Temple and Schur bounds for Mn₄ as a three-armed star

All 4 sites are Mn²⁺ (s = 5/2). H = Σ J Sᵢ·Sⱼ over 3 bonds (model values, cm⁻¹):
J = 5 on 1–4
J = 4 on 1–2
J = 3 on 1–3
Bound E(S), the lowest energy of total spin S, and find the ground state's spin.

Bounds are rounded outwards (lower ones down, upper ones up), and the squared elements w and the terms of Schur's sum are rounded up. Errors and differences come from the printed numbers.

With S(…) summing spins, H is H₀ = 4 S₁·S(2,3,4) plus V = −S₁·S₃ + S₁·S₄. If S(2,4) and S(2,3,4) have spins a and b, H₀ has Kambe's levels ε = −2 b(b+1) + 2 S(S+1) − 17.5. Piece by piece,
  −S₁·S₃ ≥ −(5/2)×(5/2) = −6.25
  S₁·S₄ ≥ −(5/2)×(5/2 + 1) = −8.75
So V ≥ −6.25 − 8.75 = −15.

By Weyl, a sector's nth level is at least its nth ε − 15; ρ is this bound for n = 2. Its first Kambe state has ⟨H⟩ = η ≥ E, where each bond of V adds J × projection factors × the dot product of the groups it joins. V's squared elements w to other states follow from 6j symbols, and only nonzero ones are listed. Temple gives E ≥ η − Σw/(ρ − η) if η < ρ. The Schur complement gives E ≥ L if L < ρ and Σ w/(ε − 15 − L) ≤ η − L.

S = 5, 21 multiplets: (a, b) = (5, 15/2) at ε = −85, (4, 13/2) at −55, (5, 13/2) at −55, (3, 11/2) at −29, …
  η = −85 − 1×(1/3)×(−85/4) + 1×(1/3)×(−85/4) = −85, and ρ = −70.
  To (4, 13/2) at −55: w < 2.381
  To (5, 13/2) at −55: w = (−2×1 − 1)²×50/63 < 7.143
  Temple: E ≥ −85 − 9.524/15 ≥ −85.635.
  Schur: L = −85.611 works, as 2.381/15.611 + 7.143/15.611 ≤ 0.1526 + 0.4576 = 0.6102 ≤ 0.611.

S = 4, 24 multiplets: (a, b) = (4, 13/2) at ε = −75, (5, 13/2) at −75, (3, 11/2) at −49, (4, 11/2) at −49, …
  η = −75 − 1×(5/13)×(−75/4) + 1×(4/13)×(−75/4) = −3825/52, between −73.5577 and −73.5576. The lowest ε is degenerate, so Weyl's E ≥ −90 stands.

S = 3, 24 multiplets: (a, b) = (3, 11/2) at ε = −65, (4, 11/2) at −65, (5, 11/2) at −65, (2, 9/2) at −43, …
  η = −65 − 1×(5/11)×(−65/4) + 1×(3/11)×(−65/4) = −1365/22, between −62.0455 and −62.0454. The lowest ε is degenerate, so Weyl's E ≥ −80 stands.

S = 6, 15 multiplets: (a, b) = (5, 15/2) at ε = −61, (4, 13/2) at −31, (5, 13/2) at −31, (3, 11/2) at −5, …
  η = −61 − 1×(1/3)×(−61/4) + 1×(1/3)×(−61/4) = −61, and ρ = −46.
  To (4, 13/2) at −31: w < 4.4524
  To (5, 13/2) at −31: w = (−2×1 − 1)²×187/126 < 13.358
  Temple: E ≥ −61 − 17.8104/15 ≥ −62.188.
  Schur: L = −62.106 works, as 4.4524/16.106 + 13.358/16.106 ≤ 0.27645 + 0.82939 = 1.10584 ≤ 1.106.

Diagonalization certifies −85.32050 ≤ E(5) ≤ −85.32049. Errors from that upper end, relative to η − E ≈ −85 + 85.32049 = 0.32049, with Schur and Ritz keeping the lowest Kambe states exactly:
  Weyl: ≥ −100 (4580%)
  Temple: ≥ −85.635 (98.1%)
  1 state: ≥ −85.611 (91%), ≤ −85 (100%)
  3 states: ≥ −85.3226 (0.66%), ≤ −85.3146 (1.8%)
  6 states: ≥ −85.32052 (<0.01%), ≤ −85.32042 (0.022%)

For other spins Weyl gives E(2) ≥ −70 from (2, 9/2), E(1) ≥ −60 from (1, 7/2), E(0) ≥ −50 from (0, 5/2), and no less for the rest. That leaves S = 4 and 5 open. With every sector diagonalized, E(5) ≤ −85.32049 and any other spin has E ≥ −77.1474, so 5 is lowest, by at least 8.17309 cm⁻¹.